Handy–Bessis bounds for the double well 2x⁶ − x²

A particle on the whole line has H = ½p² + V, with V = 2x⁶ − x² and ħ = m = 1. V has local minima of −0.272 at x ≈ ±0.639; a local maximum of 0 at x = 0. Bound the lowest level, E₀.

Bounds, including derived ones, are rounded outwards (lower ones down, upper ones up). Widths come from the printed numbers.

The lowest state has no node, so μₜ = ∫xᵗψ dx are the moments of a positive measure. For a test function h, (H − E)h = R with
  R = −0.5h″ + (2x⁶ − x² − E)h.
At E = E₀, ∫Rψ dx = 0. Taking h = xᵗ for even t gives
  2μₜ₊₆ − μₜ₊₂ − Eμₜ − 0.5t(t − 1)μₜ₋₂ = 0
With μ₀ = 1, in terms of E, μ₂ and μ₄,
  μ₆ = 0.5E + 0.5μ₂
  μ₈ = 0.5 + 0.5Eμ₂ + 0.5μ₄
  μ₁₀ = 0.25E + 3.25μ₂ + 0.5Eμ₄
  μ₁₂ = 0.25 + 0.25E² + 0.5Eμ₂ + 7.75μ₄
  μ₁₄ = 7.375E + 8.625μ₂ + 0.25E²μ₂ + 0.5Eμ₄

Their Hankel matrix must be positive. For instance,
  μ₂μ₆ − μ₄² = 0.5Eμ₂ + 0.5μ₂² − μ₄² ≥ 0
  μ₄μ₈ − μ₆² = −0.25E² − 0.5Eμ₂ + 0.5μ₄ − 0.25μ₂² + 0.5Eμ₂μ₄ + 0.5μ₄² ≥ 0
Where that fails, some h has R > 0, which the integral above forbids at E₀. At E = 0,
  h = x⁴ − 10x² + 30
  h″ = 12x² − 20
  R = 2x¹⁰ − 20x⁸ + 59x⁶ + 10x⁴ − 36x² + 10
R is positive, with minimum 0.40 at x ≈ ±0.660. As h > 0 too, the local energy E + R/h exceeds E, and E₀ > 0 (Barta).
At E = 1,
  h = x⁶ − 10x⁴ + 40x² − 42
  h″ = 30x⁴ − 120x² + 80
  R = 2x¹² − 20x¹⁰ + 79x⁸ − 75x⁶ − 45x⁴ + 62x² + 2
R is positive, with minimum 2.0 at x = 0. Here h changes sign at x ≈ ±1.25. Kept only where h < 0, so that hR < 0, the test function is a trial state of energy below E, so E₀ < 1.
The table has the best bounds found as more moments are used, each with an exactly checked h. Diagonalization guides the search for E. The interval's width is relative to the first excitation energy, E₁ − E₀ ≈ 1.96.

moments up to | largest parity block | E₀ | width | seconds
x⁶ | 2 | ≥ −0.28 | — | 0.02
x⁸ | 3 | ≥ −0.28 | — | 0.02
x¹⁰ | 3 | ≥ 0.21 | — | 0.02
x¹² | 4 | [0.43, 0.89] | 0.23 | 0.03
x¹⁴ | 4 | [0.43, 0.616] | 0.095 | 0.03
x¹⁶ | 5 | [0.532, 0.616] | 0.043 | 0.04
x²⁰ | 6 | [0.564, 0.5798] | 0.0081 | 0.05
x²⁴ | 7 | [0.5768, 0.5798] | 0.0015 | 0.05
x²⁸ | 8 | [0.57726, 0.57760] | 1.7×10⁻⁴ | 0.06
x³² | 9 | [0.577426, 0.577467] | 2.1×10⁻⁵ | 0.07
x⁴⁰ | 11 | [0.5774571, 0.57745817] | 5.5×10⁻⁷ | 0.1

Any positive factor may multiply both the measure and the test function, which changes the recursion. With moments up to x¹⁴, and factors scaled to the diagonalized state's size:

factor | E₀ | width
exp(−0.4x²) | [0.51, 0.65] | 0.071
exp(−x²) | [0.563, 0.69] | 0.065
exp(−3x²) | [0.548, 0.68] | 0.067
exp(−0.3x⁴) | [0.563, 0.611] | 0.024
exp(−x⁴) | ≤ 0.592 | —
exp(−2x⁴) | ≤ 0.73 | —

With the factor exp(−0.3x⁴),
  R = −0.5h″ + 1.2x³h′ + (1.28x⁶ + 0.8x² − E)h
  1.28μₜ₊₆ + 0.4(3t + 2)μₜ₊₂ − Eμₜ − 0.5t(t − 1)μₜ₋₂ = 0
At E = 0.51,
  h = x⁴ − 6x² + 11.5
  h′ = 4x³ − 12x
  h″ = 12x² − 12
  R = 1.28x¹⁰ − 7.68x⁸ + 20.32x⁶ − 19.71x⁴ + 6.26x² + 0.135
R is positive, with minimum 0.14 at x = 0. Also h > 0, so E₀ > 0.51.
At E = 0.62,
  h = x⁶ − 10x⁴ + 60x² − 109
  h′ = 6x⁵ − 40x³ + 120x
  h″ = 30x⁴ − 120x² + 120
  R = 1.28x¹² − 12.8x¹⁰ + 84.8x⁸ − 196.14x⁶ + 183.2x⁴ − 64.4x² + 7.58
R is positive, with minimum 0.10 at x ≈ ±0.537. Here h changes sign at x ≈ ±1.65, so E₀ < 0.62.

moments up to | E₀ with this factor | width | seconds
x⁶ | ≥ −0.01 | — | 0.02
x⁸ | [−0.01, 0.87] | 0.45 | 0.03
x¹⁰ | [0.533, 0.87] | 0.17 | 0.04
x¹² | [0.533, 0.611] | 0.040 | 0.03
x¹⁴ | [0.563, 0.611] | 0.024 | 0.03
x¹⁶ | [0.563, 0.5814] | 0.0094 | 0.03
x²⁰ | [0.5765, 0.57772] | 6.2×10⁻⁴ | 0.05
x²⁴ | [0.57737, 0.577485] | 5.9×10⁻⁵ | 0.06
x²⁸ | [0.577450, 0.5774598] | 5.0×10⁻⁶ | 0.06
x³² | [0.5774572, 0.57745795] | 3.8×10⁻⁷ | 0.08

Perturbation theory about the oscillator 2x², whose lowest state is exp(−x²), multiplies that state by 1 + h₁ + h₂ + …, with
  h₁ = (27x² − 30x⁴ − 16x⁶)/96
  h₂ = (85995x² + 58545x⁴ + 25500x⁶ + 13860x⁸ + 7104x¹⁰ + 1280x¹²)/92160
Its partial sums, of the terms as rounded, compare with the best bounds on E₀ as follows.

order | energy term | sum | (sum − nearer bound)/(E₁ − E₀)
0 and 1 | 23/32 ≈ 0.719 | 0.719 | 0.072
2 | −1911/2048 ≈ −0.933 | −0.214 | −0.40
3 | ≈ 11.723 | 11.509 | 5.6
4 | ≈ −269.354 | −257.845 | −130

Let E* be the lowest level for odd states. With test functions x exp(−0.3x⁴) h,
  R = −0.5h″ + (1.2x³ − x⁻¹)h′ + (1.28x⁶ + 2x² − E)h
  1.28μₜ₊₆ + 0.4(3t + 5)μₜ₊₂ − Eμₜ − 0.5t(t + 1)μₜ₋₂ = 0
  μ₆ = (25E − 50μ₂)/32
  μ₈ = (75 + 25Eμ₂ − 110μ₄)/32
  μ₁₀ = (−2125E + 8250μ₂ + 400Eμ₄)/512
At E = 2.46,
  h = x⁸ − 7x⁶ + 26x⁴ − 65x² + 79
  h′ = 8x⁷ − 42x⁵ + 104x³ − 130x
  h″ = 56x⁶ − 210x⁴ + 312x² − 130
  R = 1.28x¹⁴ − 8.96x¹² + 44.88x¹⁰ − 150.06x⁸ + 259.14x⁶ − 202.96x⁴ + 57.9x² + 0.66
R is positive, with minimum 0.66 at x = 0. Also h > 0, so E* > 2.46.
At E = 2.65,
  h = x⁶ − 10x⁴ + 38x² − 52.2
  h′ = 6x⁵ − 40x³ + 76x
  h″ = 30x⁴ − 120x² + 76
  R = 1.28x¹² − 12.8x¹⁰ + 57.84x⁸ − 137.466x⁶ + 172.7x⁴ − 105.1x² + 24.33
R is positive, with minimum 0.12 at x ≈ ±0.839. Here h changes sign at x ≈ ±1.80, so E* < 2.65.
Moments up to x³² put E* in [2.5420163, 2.5420197], and E* − E₀ in [1.96455835, 1.96456250].